Ground-state conditions that use the Hamiltonian: 10 electrons in 7 orbitals of alanine with its C4–O6 bond stretched to 3.25 Å

Alanine (C₃H₇NO₂, SMILES CC(N)C(=O)O, with its heavy atoms numbered from the left), with its C4–O6 bond stretched from 1.34 to 3.25 Å. Bond lengths in Å: C4–O5 1.20; O6–H13 0.97. We keep 10 electrons in 7 atom-centred combinations of RHF/6-31G orbitals, and freeze the other 38. They are 1 = sp(O6→H13), 2 = s(H13), 3 = s(O6), 4 = p(C4→O6), 5 = p(O6→C4), 6 = p(O5), 7 = p(O6).

H = Σ h_pq E_pq + ½ Σ (pq|rs)(E_pq E_rs − δ_qr E_ps), where E_pq = a_p†a_q + b_p†b_q, and a and b annihilate up and down electrons. Our bounds are for this finite model, defined by these rounded integrals, with h_pq = h_qp, (pq|rs) = (qp|rs) = (rs|pq) and all others zero. Repulsion integrals under 3 were replaced by their mean field. All energies are in millihartree.
h11 = −5579, h22 = −3382, h33 = −5405, h44 = −2386, h55 = −4756, h66 = −2425, h77 = −4986, h12 = −378, h13 = −339, h14 = 7, h15 = −48, h16 = −6, h23 = −266, h24 = −7, h25 = −25, h26 = 4, h34 = −8, h35 = −57, h45 = 1, h46 = −159, h56 = −18
(11|11) = 1037, (11|22) = 533, (11|33) = 713, (11|44) = 176, (11|55) = 717, (11|66) = 131, (11|77) = 766, (22|22) = 777, (22|33) = 371, (22|44) = 153, (22|55) = 398, (22|66) = 124, (22|77) = 418, (33|33) = 854, (33|44) = 182, (33|55) = 679, (33|66) = 130, (33|77) = 724, (44|44) = 648, (44|55) = 202, (44|66) = 360, (44|77) = 178, (55|55) = 675, (55|66) = 144, (55|77) = 644, (66|66) = 819, (66|77) = 130, (77|77) = 761
(12|12) = 18, (13|13) = 61, (15|15) = 65, (17|17) = 71, (23|23) = 15, (25|25) = 7, (27|27) = 7, (35|35) = 112, (37|37) = 123, (45|45) = 3, (46|46) = 4, (57|57) = 35
(11|12) = −5, (11|13) = 82, (11|15) = 10, (11|23) = 7, (11|24) = −3, (11|35) = −5, (11|45) = −9, (11|56) = 7, (22|12) = 43, (22|13) = 45, (22|15) = 3, (22|23) = −56, (22|24) = −6, (22|25) = −9, (22|26) = 3, (22|35) = −5, (33|12) = −33, (33|13) = −47, (33|15) = −9, (33|23) = 51, (33|35) = −12, (33|36) = 3, (33|45) = −6, (33|46) = −3, (33|56) = 6, (44|13) = −4, (44|14) = 3, (44|15) = 4, (44|23) = 4, (44|25) = 8, (44|34) = −4, (44|35) = 19, (44|45) = −18, (55|12) = −13, (55|13) = 29, (55|15) = 12, (55|23) = 23, (55|25) = 4, (55|35) = 14, (55|45) = −6, (55|56) = 5, (66|15) = 3, (66|25) = 5, (66|35) = 10, (66|45) = −11, (66|46) = −7, (66|56) = 8, (77|12) = −15, (77|13) = 33, (77|15) = 5, (77|23) = 24, (77|45) = −6, (77|56) = 5
(12|13) = 10, (12|23) = −7, (13|23) = −17, (13|35) = −9, (15|25) = 5, (15|35) = 45, (17|27) = 5, (17|37) = 50, (17|57) = 4, (25|35) = 12, (27|37) = 12, (37|57) = 6

We want to raise a lower bound on the energy E of the lowest singlet by using that it is an eigenstate, and not just any state. The variational 2-RDM (two-electron reduced density matrix) lower bound, or bootstrap, is a semidefinite program. Its unknowns are the one- and two-body moments (expectation values), and it minimizes ⟨H⟩ under conditions that the true state meets. The moments that it finds, the minimizer, need not be those of any state. They can be taken real, and averaged over spin rotations and the changes of orbitals' signs that leave H unchanged. They obey the sum rules ⟨N⟩ = 10, ⟨E_pq N⟩ = 10⟨E_pq⟩ and ⟨S²⟩ = 0, with ⟨b_p†a_q S₊⟩ = 0 since S₊ = Σ a_p†b_p annihilates a singlet. The usual conditions are ⟨O†O⟩ ≥ 0 for every O that removes two electrons (the P condition), adds two (Q) or moves one (G), and each splits into a singlet and a triplet block by the spin of O. We first tried the removal, attachment and spin-flip conditions below on top of P, Q and G, with thresholds just under the exact ones, but together they closed under 1% of the gap. So, to give them more to do, we start with P and G alone. At each step we try further conditions, going on to larger ones, up to a limit, if none gains much. We shortlist them by their results, and from that list keep the cheapest that gains at least half as much as the best.

For orbital 1, say, α1 = a1†a1, β1 = b1†b1, α1′ = 1 − α1, n1 = E11, m1 = 2 − n1, q1 = n1 − 1, S1 is its spin, and z1 and s1 project on zero and single occupation. A configuration lists the number of electrons in each orbital. The upper bound comes from a trial state, here the lowest singlet eigenvector, at −25363.583. Its main configurations, with their weights rounded down, are 1121122 25.9%, 2021122 21.6%, 1121212 9.1%, 1122112 8.8%, 1120222 7.9%, 2022112 7.1%. Numbers are computed in floating point unless they are called proved. Proved bounds are rounded outwards. Unproved energies and gains can be off by 1 in their last digit, as we round them so that they add up. Working uses the printed numbers, an expectation value given without working uses the unrounded moments, and a 0 may be a small number rounded.

If O takes the state into sectors whose energies are all at least E + Δ, then ⟨O†[H, O]⟩ ≥ Δ⟨O†O⟩. With O a combination of single annihilators (removal) or creators (attachment), this is a matrix condition on the two-body moments, as in the extended Koopmans theorem. For spin flips, O is a combination of the a_p†b_q, and we add the same inequality for O†, which cancels the three-body terms.

We need proved thresholds Δ. The trial state proves E ≤ −25363.582, and P, Q and G prove these bounds on the neighbouring sectors, all rounded outwards.
Removing an electron gives a doublet, at least −25118.882. So removal energies are at least −25118.882 − (−25363.582) ≥ 244.
Adding an electron gives a doublet, at least −25265.207. So attachment energies are at least −25265.207 − (−25363.582) ≥ 98.
Flipping a spin gives a triplet, at least −25295.798. So spin-flip energies are at least −25295.798 − (−25363.582) ≥ 67.

Step 1. P and G give −25421.542, which leaves a gap of 57.959. We show a few of the moments, rounded, in units of 10⁻³. We mostly pick ones that differ a lot from the trial state's, or that a test below depends on.
moment | meaning | trial state | minimizer
m7 | holes in p(O6) | 0 | 73
s4 | p(C4→O6) singly occupied | 669 | 786
z6 | p(O5) empty | 8 | −48
z7 | p(O6) empty | 0 | −15
S4·S6 | spin correlation of p(C4→O6) and p(O5) | −119 | −231
E53² | a pair from s(O6) to p(O6→C4) | −1 | −121
E57² | a pair from p(O6) to p(O6→C4) | 0 | −158
Against the trial state, the minimizer changes the terms of H that move no electrons by −67.05. Among the others, it saves most on moving a pair from s(O6) to p(O6→C4) (−13.44), then a pair from p(O6) to p(O6→C4) (−5.52), then an electron from s(O6) to sp(O6→H13) (−5.09).

The largest Δ at which each condition holds in the trial state is 299 for removal, 120 for attachment and 72 for spin flips, and in the minimizer 356, 195 and 0. That leaves out the eigenvectors of the right-hand side's matrix with eigenvalues under 0.0001.

At each step we search separately for broken removal, attachment and spin-flip inequalities, and reserve up to two numbered tests for them in this step, and up to one in each later step, even if other kinds of test promise more. To find the other numbered tests, we scan thousands of simple inequalities at the minimizer, and pick a few that it breaks, favouring short ones with a large estimated gain.

(1) This tests the energy of flipping a spin in p(O6), with O = a7†b7. We write out the commutator's largest terms, with the moments as plain numbers, and add the others last.
⟨[O†, [H, O]]⟩ = ⟨(568/3) S1·S7 − (40/3) E27E71 + (20/3) E21m7 + (280/3) S5·S7 − (400/3) E17E73 + (56/3) S2·S7 + (200/3) E13m7 + …⟩ = (568/3)(0.0032) − (40/3)(0.0339) + (20/3)(0.0573) + (280/3)(−0.0041) − (400/3)(−0.0025) + (56/3)(−0.0116) + (200/3)(−0.0022) + (−0.02) ≈ 0.1
⟨O†O + OO†⟩ = ⟨m7 − 2 z7⟩ = 0.1034
With Δ = 67, ⟨[O†, [H, O]]⟩ − Δ⟨O†O + OO†⟩ = 0.1 − 67(0.1034) ≈ −6.83, which is impossible. The trial state gives 0.

(2) X = m6 − q4, or 3 less the electrons in p(C4→O6) and p(O5), takes integer values, so X² ≥ X.
⟨X⟩ = ⟨m6 − q4⟩ = 434 − 115 = 319
⟨X²⟩ = ⟨1 + m6 − s4 + 2 z6 − 2 q4m6⟩ = 1000 + 434 − 786 + 2(−48) − 2(175) = 202
⟨½X(X − 1)⟩ = ½(202) − ½(319) = −58.5, which is impossible. The trial state gives 12.5.

Erdahl's T1 condition is ⟨O†O + OO†⟩ ≥ 0 for any sum O of products of three annihilators. The three-body terms cancel. Three sets in braces give the orbitals for each of O's three factors. We can ask that a few orbitals have a positive reduced density matrix, with only the electron numbers and spins that the other orbitals can complete. Its higher moments are new unknowns, shared with any other condition on those orbitals.
A condition's cost is its number of Lagrange multipliers: one for an equation or inequality, and r(r + 1)/2 for each spin block with r rows, which makes 3724 for P, Q and G. Its least eigenvalue is that of its matrix at the current minimizer, in the moments' units, with a row for each distinct product of operators. Its gain is the rise in the bound when we add it and solve again. A density matrix has a row for each allowed state. Higher moments are chosen to make the least eigenvalue as large as possible, even where kept conditions share them.
To search for good orbitals for a type of condition, we estimate the gains of many choices, solve with up to three of the most promising, and list the best. Other candidates may just take the orbitals of a numbered test. In all we solve with 10 conditions, and list 9.
condition | cost | least eigenvalue | gain
(1) alone | 1 | – | 1.385
density matrix of {4,6} | 15 | −20 | 35.468
removal energies ≥ 244 | 28 | – | 0.000
attachment energies ≥ 98 | 28 | – | 0.000
triplet Q | 231 | −24 | 11.153
density matrices of {2,4,6}, {3,4,6} and {3,5,7} | 273 | −15 | 44.819
T1 on {2,6}{2,4,6}{1,4,5,6} | 328 | −55 | 14.731
singlet Q | 406 | −155 | 50.472
spin-flip energies ≥ 67 | 1225 | – | 7.440
We keep the density matrix of {4,6}, and the gap falls to 22.491.

Step 2.
moment | meaning | trial state | minimizer
m7 | holes in p(O6) | 0 | 37
s5 | p(O6→C4) singly occupied | 680 | 678
S4·S7 | spin correlation of p(C4→O6) and p(O6) | 0 | −24
S6·S7 | spin correlation of p(O5) and p(O6) | 0 | −18
E53² | a pair from s(O6) to p(O6→C4) | −1 | −102

(3) An orbital that is empty or doubly occupied acts as a spin ½ (Anderson's pseudospin), which adding a pair flips. W = ¼[(n3 − 1)(n5 − 1) − (E35² + E53²)] is a product of the pseudospins of s(O6) and p(O6→C4). It is ¼ or −¾ if neither is singly occupied, and otherwise 0. So W ≤ ¼(1 − s5).
⟨¼(1 − s5) − W⟩ = ⟨¼ − ¼ q5 − ¼ s5 + ¼ m3q5 + ½ E53²⟩ = 250 − ¼(277) − ¼(678) + ¼(30) + ½(−102) ≈ −32, which is impossible. The trial state gives 6. Mixing in 32/38 ≈ 84% of the trial state would repair it, so alone it can close at most that much of the gap.

(4) An odd number of electrons in p(C4→O6), p(O5) and p(O6) leaves a net spin. With Y = q4 − m6 + m7 and T = S4 + S6 + S7, Y + 2Tz is odd, so its square is at least 1, and averaging over rotations gives 3Y² + 4T² ≥ 3.
⟨Y²⟩ = ⟨1 + m6 + m7 − s4 + 2 z6 + 2 z7 − 2 q4m6 + 2 q4m7 − 2 m6m7⟩ = 1000 + 343 + 37 − 692 + 2(5) + 2(−12) − 2(205) + 2(6) − 2(21) = 234
⟨T²⟩ = ⟨¾ s4 + ¾ s6 + ¾ s7 + 2 S4·S6 + 2 S4·S7 + 2 S6·S7⟩ = ¾(692) + ¾(333) + ¾(61) + 2(−104) + 2(−24) + 2(−18) = 522.5
⟨3Y² + 4T² − 3⟩ = 3(234) + 4(522.5) − 3000 = −208, which is impossible. The trial state gives 1.7.

Braces limit O to some orbitals. The stability condition is ⟨[O†, [H, O]]⟩ ≥ 0 for every combination O of the E_pq, which keeps N and S and so can't lower the energy.
We solve with 12 conditions, and list 11.
condition | cost | least eigenvalue | gain
(4) alone | 1 | – | 0.625
(3) alone | 1 | – | 2.688
density matrix of {3,5} | 15 | −17 | 4.362
removal energies ≥ 244 | 28 | – | 0.000
attachment energies ≥ 98 | 28 | – | 0.000
T1 on {2,4,5,6} | 220 | −11 | 3.122
triplet Q | 231 | −8.5 | 6.230
density matrices of {1,3,5}, {3,4,5} and {3,5,7} | 273 | −8.9 | 12.748
singlet Q | 406 | −102 | 18.696
stability condition | 1225 | – | 0.000
spin-flip energies ≥ 67 | 1225 | – | 3.074
We keep the density matrices of {1,3,5}, {3,4,5} and {3,5,7}, and the gap falls to 9.743.

Step 3. The unit is now 10⁻⁴.
moment | meaning | trial state | minimizer
m7 | holes in p(O6) | 4 | 86
s1 | sp(O6→H13) singly occupied | 5304 | 5436
S1·S2 | spin correlation of sp(O6→H13) and s(H13) | −3961 | −4073
S1·S5 | spin correlation of sp(O6→H13) and p(O6→C4) | 130 | 188
E17² | a pair from p(O6) to sp(O6→H13) | −76 | −494

T2 is like T1, but for products of a creator followed by two annihilators.
(5) This tests the amplitude for moving a pair from p(O6) to sp(O6→H13) with the T2 operators u = a7†a1a2 and v = b1†a2b7, writing (u,v) for ⟨u†v + vu†⟩.
(u,u) = ⟨α1α2α7′ + α1′α2′α7⟩ = ⟨¼ − ¼ q1 − ¼ q2 + ¼ q1q2 + ¼ q1m7 + ¼ q2m7 + ⅓ S1·S2 − ⅓ S1·S7 − ⅓ S2·S7⟩ = 2500 − ¼(3211) − ¼(−2995) + ¼(−4480) + ¼(16) + ¼(40) + ⅓(−4073) − ⅓(−1) − ⅓(1) ≈ −17.7, which is already impossible
(v,v) = ⟨β1′α2β7 + β1α2′β7′⟩ = ⟨¼ − ¼ q1 + ¼ q2 − ¼ q1q2 + ¼ q1m7 − ¼ q2m7 + ⅓ S1·S2 − ⅓ S1·S7 − ⅓ S2·S7⟩ = 2500 − ¼(3211) + ¼(−2995) − ¼(−4480) + ¼(16) − ¼(40) + ⅓(−4073) − ⅓(−1) − ⅓(1) ≈ 705
(u,v) = ⟨−a1†b1†b7a7⟩ = ⟨−½ E17²⟩ = −½(−494) = 247
For O = 4u − v, (O,O) = 16(−17.7) + 705 − 8(247) ≈ −1554, which is impossible. The trial state gives 555.

(6) This tests the amplitude for moving a pair from p(O6) to sp(O6→H13) with the Q operators u = a7†b7† and v = a1†b1†.
⟨u†u⟩ = ⟨α7′β7′⟩ = ⟨z7⟩ = 8
⟨v†v⟩ = ⟨α1′β1′⟩ = ⟨½ − ½ q1 − ½ s1⟩ = 5000 − ½(3211) − ½(5436) = 676.5
⟨u†v⟩ = ⟨a1†b1†b7a7⟩ = ⟨½ E17²⟩ = ½(−494) = −247
For O = 4u + v, ⟨O†O⟩ = 16(8) + 676.5 + 8(−247) = −1171.5, which is impossible. The trial state gives 485. So alone it can close at most 1171.5/1656.5 ≈ 71% of the gap.

We solve with 11 conditions, and list 10.
condition | cost | least eigenvalue | gain
(6) alone | 1 | – | 0.742
(5) with any coefficients | 3 | −94 | 1.377
attachment energies ≥ 98 | 28 | – | 0.000
removal energies ≥ 244 | 28 | – | 0.000
(6) for every choice of orbitals | 42 | – | 0.742
density matrix of {1,2,7} | 91 | −21 | 1.503
triplet Q | 231 | −62 | 3.771
singlet Q | 406 | −301 | 6.238
T1 on {1,4}{4,5,6}{1,2,4,6} | 423 | −105 | 2.821
spin-flip energies ≥ 67 | 1225 | – | 0.195
The last addition has cut the gain of spin-flip energies ≥ 67 from 3.074 to 0.195. We keep triplet Q, and the gap falls to 5.972.

Step 4.
moment | meaning | trial state | minimizer
m7 | holes in p(O6) | 4 | 52
S1·S2 | spin correlation of sp(O6→H13) and s(H13) | −3961 | −4021
S4·S7 | spin correlation of p(C4→O6) and p(O6) | 0 | −22
E17² | a pair from p(O6) to sp(O6→H13) | −76 | −377
E51² | a pair from sp(O6→H13) to p(O6→C4) | −32 | −383
Against the trial state, the minimizer changes the terms of H that move no electrons by −5.19. Among the others, it saves most on moving a pair from sp(O6→H13) to p(O6→C4) (−2.28), then a pair from p(O6) to sp(O6→H13) (−2.14).

(7) This tests the amplitude for moving an electron from sp(O6→H13) to s(H13) with the T2 operators u = b1†a2b7, v = a7†a1a2 and w = b1†a1b7.
(u,u) = ⟨β1′α2β7 + β1α2′β7′⟩ = ⟨¼ − ¼ q1 + ¼ q2 − ¼ q1q2 + ¼ q1m7 − ¼ q2m7 + ⅓ S1·S2 − ⅓ S1·S7 − ⅓ S2·S7⟩ = 735
(v,v) = ⟨α1α2α7′ + α1′α2′α7⟩ = ⟨¼ − ¼ q1 − ¼ q2 + ¼ q1q2 + ¼ q1m7 + ¼ q2m7 + ⅓ S1·S2 − ⅓ S1·S7 − ⅓ S2·S7⟩ = 11
(w,w) = ⟨α1β1′β7 + α1′β1β7′⟩ = ⟨½ s1 − ⅔ S1·S7⟩ = 2701
(u,v) = ⟨−a1†b1†b7a7⟩ = ⟨−½ E17²⟩ = 188
(u,w) = ⟨a2†a1 − a2†a1β1 − a2†a1β7′⟩ = ⟨½ E21m1 − ⅓ E21m7 + ⅙ E27E71⟩ = 1402
(v,w) = ⟨a2†b1†b7a7⟩ = ⟨½ E17E27⟩ = 225
For O = 2u − 2v − w, (O,O) = 4(735) + 4(11) + 2701 − 8(188) − 4(1402) + 4(225) = −527, which is impossible. The trial state gives 100. So alone it can close at most 527/627 ≈ 84% of the gap.

We solve with 9 conditions, and list 7.
condition | cost | least eigenvalue | gain
(7) alone | 1 | – | 0.428
(7) with any coefficients | 6 | −67 | 0.581
removal energies ≥ 244 | 28 | – | 0.000
attachment energies ≥ 98 | 28 | – | 0.000
singlet Q | 406 | −238 | 3.470
T1 on {1,2}{1,2,4,5}{1,2,5,6} | 451 | −154 | 0.621
spin-flip energies ≥ 67 | 1225 | – | 0.122
We keep singlet Q, and the gap falls to 2.502.

Step 5.
moment | meaning | trial state | minimizer
s4 | p(C4→O6) singly occupied | 6686 | 6708
q5m7 | excess electrons in p(O6→C4) times holes in p(O6) | 2 | 14
S1·S4 | spin correlation of sp(O6→H13) and p(C4→O6) | −104 | −177
S1·S5 | spin correlation of sp(O6→H13) and p(O6→C4) | 130 | 206
E51² | a pair from sp(O6→H13) to p(O6→C4) | −32 | −108

(8) An odd number of electrons in p(O6→C4), p(O5) and p(O6) leaves a net spin. With Y = 2 q4 + q5 − m6 − m7 and T = S5 + S6 + S7, Y + 2Tz is odd, so 3Y² + 4T² ≥ 3.
⟨Y²⟩ = ⟨5 + m6 + m7 − 4 s4 − s5 + 2 z6 + 2 z7 + 4 q4q5 − 4 q4m6 − 4 q4m7 − 2 q5m6 − 2 q5m7 + 2 m6m7⟩ = 50000 + 3491 + 14 − 4(6708) − 6751 + 2(82) + 2(5) + 4(−1430) − 4(1883) − 4(1) − 2(1762) − 2(14) + 2(3) = 3294
⟨T²⟩ = ⟨¾ s5 + ¾ s6 + ¾ s7 + 2 S5·S6 + 2 S5·S7 + 2 S6·S7⟩ = ¾(6751) + ¾(3327) + ¾(5) + 2(−1288) + 2(0) + 2(−1) ≈ 4984
⟨3Y² + 4T² − 3⟩ = 3(3294) + 4(4984) − 30000 = −182, which is impossible. The trial state gives 112. So alone it can close at most 182/294 ≈ 62% of the gap.

Doublet or quartet limits O to that spin.
We solve with 12 conditions, and list 9.
condition | cost | least eigenvalue | gain
(8) alone | 1 | – | 0.050
removal energies ≥ 244 | 28 | – | 0.000
attachment energies ≥ 98 | 28 | – | 0.000
density matrices of {1,2,4}, {1,2,5}, {4,5,6} and {4,6,7} | 364 | −3.1 | 0.854
T1 on {1,2}{1,2,4,5}{1,2,5,6} | 451 | −17 | 0.113
T1 on {4,6}{1,2,4,6}{1,4,5,6} | 451 | −40 | 0.282
quartet T2 on {1,2,5,6}†{1,4,5,6}{2,4,5,6} | 820 | −33 | 0.857
T1 on {1,2,4,5,6} | 875 | −44 | 0.442
spin-flip energies ≥ 67 | 1225 | – | 0.001
We keep the density matrices of {1,2,4}, {1,2,5}, {4,5,6} and {4,6,7}, and the gap falls to 1.648.

How much does the threshold matter? The least spin-flip energy, from the sectors' lowest eigenvalues, is 71.5. We impose the spin-flip condition with several thresholds, valid or not.
Δ | bound at the start | with our other additions
−133 | −25421.542 | −25365.231
67 | −25414.102 | −25365.231
76 | −25410.724 | −25364.997
91 | −25402.438 | −25353.256
171 | −25315.522 | over 100 above the trial state
From Δ = 91 on, a result lies above the trial state's −25363.583. So a threshold that is only guessed can give a false bound.

T2′ extends T2 by letting each of its two squares add its own single annihilators, on any of the same orbitals, to O.
Our five additions cost 1289. Leaving out each addition in turn would lose 0.000, 0.004, 0.131, 1.538 and 0.854. So the density matrix of {4,6} could now be dropped. For comparison, P, Q and G leave 2.516 alone, or 0.127 with all of T2′.

For the conditions that we kept, the Lagrange multipliers write H as a constant plus terms with nonnegative expectation values (a sum-of-squares certificate, too long to print). Rounding them and the trial state, checking in exact arithmetic and rounding the result outwards proves −25365.232 ≤ E ≤ −25363.582.
Evaluating the certificate in the trial state shows where the remaining gap is, rounded so as to add up: 0.055 in P, 1.009 in G, 0.013 in the density matrices of {1,3,5}, {3,4,5} and {3,5,7}, 0.099 in triplet Q, 0.200 in singlet Q and 0.272 in the density matrices of {1,2,4}, {1,2,5}, {4,5,6} and {4,6,7}. The other condition has under 0.001.